A colour centre with 12 nuclei, in a field

An electron spin 1/2 has H = 80 Sᶻ + Σ A S·I (model values, MHz) with 1 × ²⁹Si (I = 1/2, A = 40), 3 × ¹³C (I = 1/2, A = 24), 3 × ¹³C (I = 1/2, A = 12), 3 × ¹³C (I = 1/2, A = 4), 1 × ¹³C (I = 1/2, A = −2) and 1 × ¹³C (I = 1/2, A = −5). Bound the lowest energy E at M = Sᶻ + Σ Iᶻ = −9/2, −1/2 and 3/2.

Bounds are rounded outwards (lower ones down, upper ones up), and the pieces' minima and the coefficients in Hψ/ψ are rounded down. Gains and percentages come from the printed bounds.

A star of bonds has no sign problem, so by Perron–Frobenius each group's total spin K is maximal in the lowest state, K = (1/2, 3/2, 3/2, 3/2, 1/2, 1/2). Give each a piece A S·K + βSᶻ − μm, with m = Sᶻ + Kᶻ. These sum to H − μM if Σβ = 80 + 5μ, and then E ≥ μM + the sum of their minima. Their lower Breit–Rabi levels are −A/4 − μm − ½√(A²(K+½)² + 2Aβm + β²), or AK/2 ± β/2 − μm in the stretched states m = ±(K+½). With μ = 0, β = (44, 21, 11, 4, 0, 0) gives E ≥ −39.733 − 36.631 − 18.500 − 6.292 − 0.500 − 1.250 = −102.906 at every M.

Barta's bound is E ≥ min Hψ/ψ for any ψ > 0, with the off-diagonal elements made negative. View a group as 2K qubits with n up, and take ψ = Π zⁿ. To the diagonal energy, flip-flops add −Σ|A|z(2K − n)/2 with the electron up, and −Σ|A|n/(2z) with it down.

M = −9/2. The basis state Sᶻ = −1/2, Kᶻ = (1/2, −1/2, −3/2, −3/2, −1/2, −1/2) gives E ≤ −(80 + 40×1/2 − 24×1/2 − 12×3/2 − 4×3/2 + 2×1/2 + 5×1/2)/2 = −33.75. With μ = −17 the minima are:
  A = 40, β = 3.7, at m = 0: −10 − ½√(40² + 3.7²) ≥ −30.086
  A = 24, β = 27.8, at m = −1: −6 − 17 − ½√(48² − 1334.4 + 27.8²) ≥ −43.872
  A = 12, β = 10.8, at m = −1: −3 − 17 − ½√(24² − 259.2 + 10.8²) ≥ −30.410
  A = 4, β = −10.2, at m = −2 (stretched): 3 + 5.1 − 34 ≥ −25.900
  A = −2, β = −17.9, at m = −1 (stretched): −0.5 + 8.95 − 17 ≥ −8.550
  A = −5, β = −19.2, at m = 0: 1.25 − ½√(5² + 19.2²) ≥ −8.671
So E ≥ −30.086 − 43.872 − 30.410 − 25.900 − 8.550 − 8.671 + 76.5 = −70.989. With z = (1.4, 0.78, 0.28, 0.079, 0.035, 0.61), Hψ/ψ is at least:
  electron up, Σn = 1: −61.404 + 48n₁ + 21.36n₂ + 7.68n₃ + 2.158n₄ − 0.965n₅ − 0.975n₆, least at (0, 0, 0, 0, 0, 1): −62.379
  electron down, Σn = 2: −1.75 − 34.286n₁ − 27.385n₂ − 27.429n₃ − 27.317n₄ − 27.572n₅ − 1.599n₆, least at (1, 0, 0, 0, 1, 0): −63.608
So E ≥ −63.608 by Barta. Diagonalizing 24 states certifies [−51.9118, −51.9117], with ⟨Kᶻ⟩ ≈ (0.11, −0.55, −1.33, −1.49, −0.50, −0.49).

M = −1/2. The basis state Sᶻ = −1/2, Kᶻ = (1/2, 3/2, 1/2, −3/2, −1/2, −1/2) gives E ≤ −(80 + 40×1/2 + 24×3/2 + 12×1/2 − 4×3/2 + 2×1/2 + 5×1/2)/2 = −69.75. With μ = −4 the minima are:
  A = 40, β = 26.9, at m = 0: −10 − ½√(40² + 26.9²) ≥ −34.102
  A = 24, β = 18.5, at m = 1: −6 + 4 − ½√(48² + 888 + 18.5²) ≥ −31.725
  A = 12, β = 16.9, at m = −1: −3 − 4 − ½√(24² − 405.6 + 16.9²) ≥ −17.678
  A = 4, β = 8, at m = −2 (stretched): 3 − 4 − 8 ≥ −9.000
  A = −2, β = −4.8, at m = −1 (stretched): −0.5 + 2.4 − 4 ≥ −2.100
  A = −5, β = −5.5, at m = −1 (stretched): −1.25 + 2.75 − 4 ≥ −2.500
So E ≥ −34.102 − 31.725 − 17.678 − 9.000 − 2.100 − 2.500 + 2 = −95.105. With z = (1.65, 1.65, 1.35, 1, 1, 1), Hψ/ψ is at least:
  electron up, Σn = 5: −124.45 + 53n₁ + 31.8n₂ + 14.1n₃ + 4n₄, least at (0, 0, 0, 3, 1, 1): −112.45
  electron down, Σn = 6: −1.75 − 32.122n₁ − 19.273n₂ − 10.445n₃ − 4n₄, least at (1, 3, 2, 0, 0, 0): −112.581
So E ≥ −112.581 by Barta. Diagonalizing 176 states certifies [−78.156, −78.155], with ⟨Kᶻ⟩ ≈ (0.44, 1.32, 0.62, −1.46, −0.50, −0.49).

M = 3/2. The basis state Sᶻ = −1/2, Kᶻ = (1/2, 3/2, 3/2, −1/2, −1/2, −1/2) gives E ≤ −(80 + 40×1/2 + 24×3/2 + 12×3/2 − 4×1/2 + 2×1/2 + 5×1/2)/2 = −77.75. With μ = −1.8 the minima are:
  A = 40, β = 40.1, at m = 0: −10 − ½√(40² + 40.1²) ≥ −38.320
  A = 24, β = 17.6, at m = 1: −6 + 1.8 − ½√(48² + 844.8 + 17.6²) ≥ −33.605
  A = 12, β = 8.8, at m = 1: −3 + 1.8 − ½√(24² + 211.2 + 8.8²) ≥ −15.903
  A = 4, β = 9.7, at m = 0: −1 − ½√(8² + 9.7²) ≥ −7.287
  A = −2, β = −2.4, at m = −1 (stretched): −0.5 + 1.2 − 1.8 ≥ −1.100
  A = −5, β = −2.8, at m = −1 (stretched): −1.25 + 1.4 − 1.8 ≥ −1.650
So E ≥ −38.320 − 33.605 − 15.903 − 7.287 − 1.100 − 1.650 − 2.7 = −100.565. With z = (1.9, 1.9, 3.4, 12, 1, 1), Hψ/ψ is at least:
  electron up, Σn = 7: −241.35 + 58n₁ + 34.8n₂ + 26.4n₃ + 26n₄, least at (0, 0, 2, 3, 1, 1): −110.55
  electron down, Σn = 8: −1.75 − 30.527n₁ − 18.316n₂ − 7.765n₃ − 2.167n₄, least at (1, 3, 3, 1, 0, 0): −112.687
So E ≥ −112.687 by Barta. Diagonalizing 147 states certifies [−84.3741, −84.3740], with ⟨Kᶻ⟩ ≈ (0.48, 1.47, 1.47, −0.46, −0.50, −0.50).

Each bound's distance from the upper end of E's enclosure, relative to that end's gain below the basis state. The last two bounds optimize a log ψ that is quadratic in the n's:
M | gain | pieces | Barta | quadratic, lower | quadratic, upper
−9/2 | 18.1617 | 105% | 64% | −51.9118 (<0.01%) | −51.9117 (<0.01%)
−1/2 | 8.405 | 202% | 410% | −79.27 (13%) | −78.137 (0.21%)
3/2 | 6.624 | 244% | 427% | −85.20 (12%) | −84.3702 (0.057%)